Two-sided bounds on the detachment energies of H₂CN⁻

H₂CN⁻ is planar (yz), with C–N in that order along the twofold axis z. It has C–H = 1.18 Å, C–N = 1.23 Å and ∠HCN = 128°. Ĥ is the Coulomb Hamiltonian of 10 electrons (6 more are frozen) in 9 orbitals: 4a₁² 1b₂² 5a₁² 1b₁² 2b₂² of Hartree–Fock (RHF) in aug-cc-pVDZ, and the span of their 4 most occupied MP2 natural virtuals. Its rounded integrals define a finite-basis problem, not the continuum one. Energies are in eV, with totals counted from E(RHF) = −93.401 Eh. The Fock levels are 4a₁ −14.08 (47% on C), 1b₂ −9.05 (46% on C), 5a₁ −7.01 (83% on N), 1b₁ −4.61 (55% on C), 2b₂ −1.43 (72% on N), 2b₁ 14.87 (57% on N), 6a₁ 19.22 (52% on H), 3b₂ 21.10 and 7a₁ 30.87. Percentages are uncertified weights of orbitals on sets of like atoms and, below, of vectors in excitations i → a of the RHF determinant (only the largest are listed).

ψ is the lowest of 1408 ¹A₁ states (in C₂v). Bound the vertical detachment energies I₁ ≤ I₂ ≤ …, counted within each symmetry, to ²B₂, ²B₁ and ²A₁ states of H₂CN in the same orbitals, with trial spaces of up to n + 1 holes and n particles (1h, 2h1p, …) and sharp floors under higher levels. Bounds are rounded outwards. Widths are taken from the printed bounds; other table entries, intermediate steps and diagnostics use unrounded values.

As exceptions, the intervals for I + ε and comparisons between bounds come from the printed numbers. In the tables, the Ritz value θ₁ is an upper bound, and so is rounded up.

A converged Temple bound fixes ψ's energy at −2.8932. Counted from there, Ritz values θ_j are upper bounds on I_j. Let W be the Gram matrix of their residuals, with W₁₁ = σ₁². Let β_m be level m + 1, rounded down after an untimed diagonalization and proved by a Cholesky factorization, so that I_(m+1) ≥ β_m. If θ_m < β_m, the eigenvalues of the m×m matrix θ_j δ_jk − W_jk/√((β_m − θ_j)(β_m − θ_k)) are lower bounds on I₁ to I_m (Lehmann; Temple for m = 1).

²B₂ has 2252 states, beginning with 88% 2b₂ hole, 50% 1b₂ hole, 59% 1b₁ 2b₂ → 2b₁ and 63% 1b₁ 2b₂ → 2b₁, and β₁ = 7.68, β₂ = 8.25 and β₃ = 12.33. The bare 2b₂ hole has θ = 1.432 + 2.893, and 33% of its variance is from 2h1p terms; its largest part is 13% 5a₁ 1b₁ 2b₂ → 2b₁ 7a₁. At 4h3p, θ₁ = 0.440, θ₂ = 7.769, W₁₁ = 5.649, W₂₂ = 6.325 and |W₁₂| = 1.593. Temple gives I₁ ≥ 0.440 − 5.649/(7.68 − 0.440) ≈ −0.35. For m = 2 the diagonal is 0.440 − 5.649/7.810 = −0.28 and 7.769 − 6.325/0.481 = −5.38, and the coupling 1.593/√(7.810×0.481) = 0.822, so I₁ ≥ −5.51 and I₂ ≥ −0.16.
space | size | ms | θ₁ | σ₁ | I₁ ≥ (m = 1) | I₁ ≥ (m = 2) | I₁ ≥ (m = 3) | I₂ without β₁
1h | 2 | 12 | 4.33 | 12.7 | −43.60 | – | – | ≤ 11.95
2h1p | 31 | 16 | 2.31 | 9.24 | −13.60 | – | −35.47 | [−20.57, 9.74]
3h2p | 215 | 19 | 0.66 | 4.42 | −2.13 | −292 | −4.36 | [−1.03, 8.17]
4h3p | 744 | 62 | 0.44 | 2.38 | −0.35 | −5.51 | −0.06 | [6.14, 7.77]
5h4p | 1508 | 370 | 0.377 | 0.801 | 0.288 | 0.294 | 0.323 | [7.49, 7.70]
6h5p | 2037 | 1400 | 0.3714 | 0.313 | 0.3579 | 0.3588 | 0.3631 | [7.661, 7.687]
At 5h4p, m = 3 is 1.6 times as tight as Temple.

²B₁ has 2168 states, beginning with 89% 1b₁ hole, 87% 2b₂² → 2b₁, 89% 1b₂ 2b₂ → 2b₁ and 47% 1b₂ 2b₂ → 2b₁, and β₁ = 6.44, β₂ = 12.18 and β₃ = 13.01. The bare 1b₁ hole has θ = 4.607 + 2.893, and 21% of its variance is from 2h1p terms; its largest part is 12% 5a₁ 1b₁ 2b₂ → 3b₂ 7a₁. At 4h3p, Temple gives I₁ ≥ 4.606 − 2.049²/(6.44 − 4.606) ≈ 2.31.
space | size | ms | θ₁ | σ₁ | I₁ ≥ (m = 1) | I₁ ≥ (m = 2) | I₁ ≥ (m = 3)
1h | 1 | 4 | 7.51 | 11.0 | – | – | –
2h1p | 22 | 13 | 6.36 | 9.04 | −989 | −15.05 | –
3h2p | 190 | 16 | 4.76 | 3.62 | −3.04 | −2.59 | –
4h3p | 711 | 55 | 4.61 | 2.05 | 2.31 | 4.04 | 4.09
5h4p | 1457 | 370 | 4.560 | 0.629 | 4.349 | 4.506 | 4.511
6h5p | 1978 | 1200 | 4.5557 | 0.208 | 4.5327 | 4.5500 | 4.5505
At 6h5p, m = 3 is 4.4 times as tight as Temple.

²A₁ has 2256 states, beginning with 84% 5a₁ hole, 44% 2b₂² → 6a₁, 52% 5a₁ 1b₁ → 2b₁ and 41% 5a₁ 1b₁ → 2b₁, and β₁ = 11.56, β₂ = 13.29 and β₃ = 14.10. The bare 5a₁ hole has θ = 7.010 + 2.893, and 46% of its variance is from 2h1p terms; its largest part is 17% 5a₁ 2b₂ → 3b₂. At 3h2p, Temple gives I₁ ≥ 5.479 − 4.913²/(11.56 − 5.479) ≈ 1.50.
space | size | ms | θ₁ | σ₁ | I₁ ≥ (m = 1) | I₁ ≥ (m = 2) | I₁ ≥ (m = 3)
1h | 2 | 13 | 9.91 | 13.4 | −97.79 | – | –
2h1p | 32 | 19 | 6.77 | 8.12 | −6.99 | – | –
3h2p | 214 | 22 | 5.48 | 4.91 | 1.50 | −35.68 | −2108
4h3p | 748 | 67 | 5.13 | 1.90 | 4.56 | 2.88 | 0.59
5h4p | 1508 | 510 | 5.087 | 0.911 | 4.958 | 4.985 | 4.994
6h5p | 2042 | 1700 | 5.0780 | 0.196 | 5.0720 | 5.0732 | 5.0736
At 5h4p, m = 3 is 1.4 times as tight as Temple. At 3h2p, m = 3 is 530 times looser than Temple.

The best bounds, including those from β, compare with Koopmans' theorem (ε is the Fock level, as rounded) as follows, for the distinct tabulated levels enclosed to within 2 eV:
state | largest part | I | width/I | Koopmans' −ε | I + ε
1 ²B₂ | 88% 2b₂ hole | [0.3631, 0.3714] | 2.3% | 1.43 | [−1.0669, −1.0586]
1 ²B₁ | 89% 1b₁ hole | [4.5505, 4.5557] | 0.11% | 4.61 | [−0.0595, −0.0543]
1 ²A₁ | 84% 5a₁ hole | [5.0736, 5.0780] | 0.087% | 7.01 | [−1.9364, −1.9320]
2 ²B₂ | 50% 1b₂ hole | [7.68, 7.687] | 0.091% | 9.05 | [−1.370, −1.363]